Building a superpotential for a hypernuclear Woods–Saxon well, one function at a time

In the continuum in three dimensions, H = −18∇² + V(r), in MeV and fm, with V(r) = −28/(1 + e^((r − 6.25)/0.625)). Bound the lowest level E with ℓ = 0 and with ℓ = 1 by factorizing H. Errors are relative to the binding energy.

Bounds are rounded outwards (lower ones down, upper ones up). Errors come from the printed numbers, unless stated otherwise.

For ℓ = 0 and any φ(r), let A = d/dr − 1/r + φ. On reduced radial functions H = 18A†A + L, where L = V + 18(φ′ + 2φ/r − φ²), so E ≥ inf L (Barta), as A†A ≥ 0. If the solution of Au = 0 has a finite norm and energy, it gives the upper bound ⟨L⟩. Maximizing inf L is a convex problem. Of 27 candidate terms, each step adds the one that does best and can be rounded and proved in interval arithmetic, with near ties going to the shorter formula. A few of the others, picked by rank, are compared with it, using unrounded and uncertified optima. The tables give each step's bounds, L at a few radii, and the time to round and prove the lower bound. Errors are measured from the middle of the node count's interval.

1. Alone, r/√(100 + r²) leaves an error of 6.7%. Using r/(100 + r²) instead would make it 1.1 times as large, and using r e^(−0.01r²) instead would make it 1.2 times as large. With φ = 0.9r/√(100 + r²), L = −28/(1 + e^(1.6r − 10)) + 48.6/√(100 + r²) − 14.58r²/(100 + r²) − 16.2r²/(100 + r²)^(3/2) ≥ −25, tightest at r ≈ 4.0. Here u = r exp(−0.9√(100 + r²)).
2. Adding r e^(−0.04r²) removes 32% of the error. That gain would be 69% as large with r/√(4 + r²), under 1% with 1/√r and under 1% with a constant. With φ = 1.16r/√(100 + r²) − 0.05r e^(−0.04r²), L = −28/(1 + e^(1.6r − 10)) − 2.7e^(−0.04r²) + 0.072r²e^(−0.04r²) + 62.64/√(100 + r²) − 0.045r²e^(−0.08r²) + 2.088r²e^(−0.04r²)/√(100 + r²) − 24.2208r²/(100 + r²) − 20.88r²/(100 + r²)^(3/2) ≥ −24.5, tightest at r ≈ 0 and 3.7. Here u = r exp(−1.16√(100 + r²) − 0.625e^(−0.04r²)).
3. Adding r/(25 + r²) removes 73% of the error. That gain would be 98% as large with r/√(25 + r²), under 1% with 1/√r and under 1% with a constant. The term r/√(100 + r²) drops out. With φ = −0.57r e^(−0.04r²) + 16.83r/(25 + r²), L = −28/(1 + e^(1.6r − 10)) − 30.78e^(−0.04r²) + 0.8208r²e^(−0.04r²) − 5.8482r²e^(−0.08r²) + 908.82/(25 + r²) + 345.3516r²e^(−0.04r²)/(25 + r²) − 5704.3602r²/(25 + r²)² ≥ −23.72, tightest at r ≈ 2.6 and 4.6.

A validated node count gives −23.4299 < E < −23.4298.
step | lower | error | upper | error | L(0.6) | L(1.9) | L(3.2) | L(4.6) | L(7) | time
1 | −25 | 6.7% | −21.9 | 6.5% | −23.2 | −23.8 | −24.7 | −24.5 | −7.7 | 30 ms
2 | −24.5 | 4.6% | −22.3 | 4.8% | −24.4 | −24.3 | −24.4 | −24.0 | −8.6 | 60 ms
3 | −23.72 | 1.2% | −23.398 | 0.14% | −22.61 | −23.54 | −23.66 | −23.71 | −17.39 | 40 ms

Refitting without one term multiplies the final unrounded error by 8.8 (r e^(−0.04r²)) and 11 (r/(25 + r²)).

For ℓ = 1, L = V + 18(φ′ + 4φ/r − φ²).

1. Alone, r/√(100 + r²) leaves an error of 13%. Using r/(100 + r²) instead would make it 1.1 times as large, and using r e^(−0.01r²) instead would make it 1.1 times as large. With φ = 12r/(11√(100 + r²)), L = −28/(1 + e^(1.6r − 10)) + 1080/(11√(100 + r²)) − 2592r²/(121(100 + r²)) − 216r²/(11(100 + r²)^(3/2)) ≥ −21.5, tightest at r ≈ 4.3 and ∞. Here u = r² exp(−12√(100 + r²)/11).

A validated node count gives −19.09 < E < −19.08.
step | lower | error | upper | error | L(1) | L(2.8) | L(4) | L(5.2) | L(7) | time
1 | −21.5 | 13% | −17.0 | 11% | −18.5 | −20.1 | −21.3 | −19.8 | −6.0 | 20 ms

These factorizations alone put the excitation energy between 1.8 and 6.8.